Lower bounds from smaller clusters, for charges (+2, −1, −2, +1, −1) of masses (10, 10, 3, 2, 1) in a plane

Five point charges move in a continuous plane, with H = Σ pᵢ²/2mᵢ + Σᵢ<ⱼ qᵢqⱼ/rᵢⱼ and ħ = 1. Particles 1 to 5 have charges +2, −1, −2, +1, −1 and masses 10, 10, 3, 2, 1. E is the bottom of the spectrum, at zero total momentum. Labels such as 12 name groups of particles. Bound E by splitting H.

Bounds are rounded outwards (lower ones down, upper ones up). Gaps, and percentages of them, come from the printed numbers.

If H is split into pieces, E is at least the sum of their ground energies. An attraction −g/r with kinetic energy νk²/2, where the momentum k is conjugate to the separation, has the ground energy −2g²/ν. An isolated pair has ν = 1/mᵢ + 1/mⱼ:
attracting pairs | g | ν | energy alone
12 | 2 | 0.2 | −40
13 | 4 | 13/30 | −73.85
15 | 2 | 1.1 | −80/11
24 | 1 | 0.6 | −10/3
34 | 2 | 5/6 | −9.6
45 | 1 | 1.5 | −4/3

Drop the repulsions (14, 23, 25, 35) and divide each particle's kinetic energy equally among its attractions. Rounded down, the pairs get ν₁₂ = 1/12; ν₁₃ = 0.2; ν₁₅ = 8/15; ν₂₄ = 0.2166; ν₃₄ = 1/3; ν₄₅ = 2/3, so E ≥ −2[4/(1/12) + 16/0.2 + 4/(8/15) + 1/0.2166 + 4/(1/3) + 1/(2/3)] ≥ −307.24. Better, particle 1 gives 0.78 to 12 and 0.22 to 13; 2 gives all to 12; 3 gives all to 13; 4 gives 0.33 to 24 and 0.67 to 34; 5 gives 0.67 to 15 and 0.33 to 45. Then ν₁₂ = 0.178; ν₁₃ = 0.3553; ν₁₅ = 0.67; ν₂₄ = 0.165; ν₃₄ = 0.335; ν₄₅ = 0.33, and E ≥ −2[4/0.178 + 16/0.3553 + 4/0.67 + 1/0.165 + 4/0.335 + 1/0.33] ≥ −189.02.

At zero total momentum p₁ can be eliminated, and any combination Σcₙpₙ with cⱼ − cᵢ = 1 (and c₁ = 0) is conjugate to the separation of i and j. A semidefinite program picks
k₁₂ = p₂ + 0.199p₃ + 0.44p₄ + 0.38p₅, ν₁₂ = 0.1857
k₁₃ = 0.159p₂ + p₃ + 0.317p₄ + 0.203p₅, ν₁₃ = 0.415
k₁₅ = 0.022p₂ + 0.014p₃ + 0.056p₄ + p₅, ν₁₅ = 0.778
k₂₄ = −0.102p₂ + 0.036p₃ + 0.898p₄ + 0.109p₅, ν₂₄ = 0.217
k₃₄ = 0.042p₂ − 0.147p₃ + 0.853p₄ + 0.125p₅, ν₃₄ = 0.447
k₄₅ = −0.003p₂ − 0.007p₃ − 0.208p₄ + 0.792p₅, ν₄₅ = 0.425
To three decimals, Σνk² is 0.2p₂² + 0.432p₃² + 0.599p₄² + 1.098p₅² + 0.199p₂·p₃ + 0.2p₂·p₄ + 0.2p₂·p₅ + 0.2p₃·p₄ + 0.199p₃·p₅ + 0.2p₄·p₅, and twice the kinetic energy is 0.2p₂² + 0.433p₃² + 0.6p₄² + 1.1p₅² + 0.2p₂·p₃ + 0.2p₂·p₄ + 0.2p₂·p₅ + 0.2p₃·p₄ + 0.2p₃·p₅ + 0.2p₄·p₅. Unrounded, the latter minus the former is positive semidefinite. So E ≥ −2[4/0.1857 + 16/0.415 + 4/0.778 + 1/0.217 + 4/0.447 + 1/0.425] ≥ −162.30.

A triple can also keep part of a repulsion. Each takes a positive part of the kinetic form, which fixes its three ν (rounded here, with their shares of the isolated values; the rest of each is spent in triples that lack that pair). Its energy is at least inf (hφ)/φ for its Hamiltonian h and any φ > 0 (Barta). Here log φ is a polynomial of 255 terms in compactified distances, and Bernstein expansions verify the infimum. With optimized shares:
123: potential −1.84/r₁₂ − 2.52/r₁₃ + 2/r₂₃, with ν₁₂ = 0.1777 (89%), ν₁₃ = 0.2605 (60%), ν₂₃ = 0.2408 (56%). Its pair 13 alone would have −48.76, and the triple is above −51.356.
135: potential −0.64/r₁₃ − 2/r₁₅ + 1.94/r₃₅, with ν₁₃ = 0.07579 (17%), ν₁₅ = 0.73934 (67%), ν₃₅ = 0.64674 (49%). Its pair 15 alone would have −10.82, and the triple is above −10.955.
124: potential −0.16/r₁₂ − 0.5/r₂₄ + 0.32/r₁₄, with ν₁₂ = 0.02088 (10%), ν₂₄ = 0.15012 (25%), ν₁₄ = 0.07865 (13%). Its pair 24 alone would have −3.331, and the triple is above −3.390.
134: potential −0.84/r₁₃ − 1.98/r₃₄ + 1.68/r₁₄, with ν₁₃ = 0.09677 (22%), ν₃₄ = 0.48032 (58%), ν₁₄ = 0.21719 (36%). Its pair 34 alone would have −16.32, and the triple is above −16.581.
245: potential −0.5/r₂₄ − 0.95/r₄₅ + 1/r₂₅, with ν₂₄ = 0.1915 (32%), ν₄₅ = 0.6844 (46%), ν₂₅ = 0.2390 (22%). Its pair 45 alone would have −2.637, and the triple is above −2.681.
345: potential −0.02/r₃₄ − 0.05/r₄₅ + 0.06/r₃₅, with ν₃₄ = 0.007182 (0.86%), ν₄₅ = 0.044886 (3.0%), ν₃₅ = 0.016159 (1.2%). Its pair 34 alone would have −0.111, and the triple is above −0.113.
No attraction goes to 125, 234 or 145. So E ≥ −51.356 − 10.955 − 3.390 − 16.581 − 2.681 − 0.113 ≥ −85.08.

From above, 300 correlated Gaussians give E ≤ −80.81, in ball arithmetic. Relative to that energy:
pieces | E ≥ | gap | seconds
pairs, equal shares | −307.24 | 280% | –
pairs, tuned shares | −189.02 | 134% | –
pairs, mixed momenta | −162.30 | 101% | 0.05
triples | −85.08 | 5.3% | 190
Thus −85.08 ≤ E ≤ −80.81, from the row for triples. Triples close 95% of the gap that pairs leave.

The rest is uncertified. The triples' own trial energies add up to −84.06, so up to about 24% of their gap comes from bounding them, and the rest from the splitting. With the repulsions dropped, the best triples would give about −159. In the Gaussian state the repulsion is 11.8 (14), 27.0 (23), 0.0306 (25) and 0.0612 (35), or 48% of the pairs' gap of 81.49. Each triple's mean in that state exceeds its bound. The last column is the loss, relative to |E|, of the best splitting without that triple and its copies.
triple | mean | excess, over all copies | loss without it
123 | −50.238 | 1.118 | 44%
135 | −10.452 | 0.503 | 6.7%
124 | −2.858 | 0.532 | 0.62%
134 | −15.105 | 1.476 | 15%
245 | −2.076 | 0.605 | 1.9%
345 | −0.083 | 0.030 | under 0.5%

The relaxations' optimal ⟨1/r⟩, beside the Gaussian state's:
pairs | coupling | pairs' optimum | triples' optimum | Gaussians
12 | −2 | 43.1 | 25 | 24.6
13 | −4 | 38.6 | 31 | 32.9
14 | +2 | dropped | 5.8 | 5.89
15 | −2 | 10.3 | 1.7 | 0.0306
23 | +2 | dropped | 12 | 13.5
24 | −1 | 18.4 | 8.8 | 6.64
25 | +1 | dropped | 1.2 | 0.0306
34 | −2 | 17.9 | 8.1 | 6.41
35 | +2 | dropped | 0.92 | 0.0306
45 | −1 | 9.41 | 2.2 | 0.0306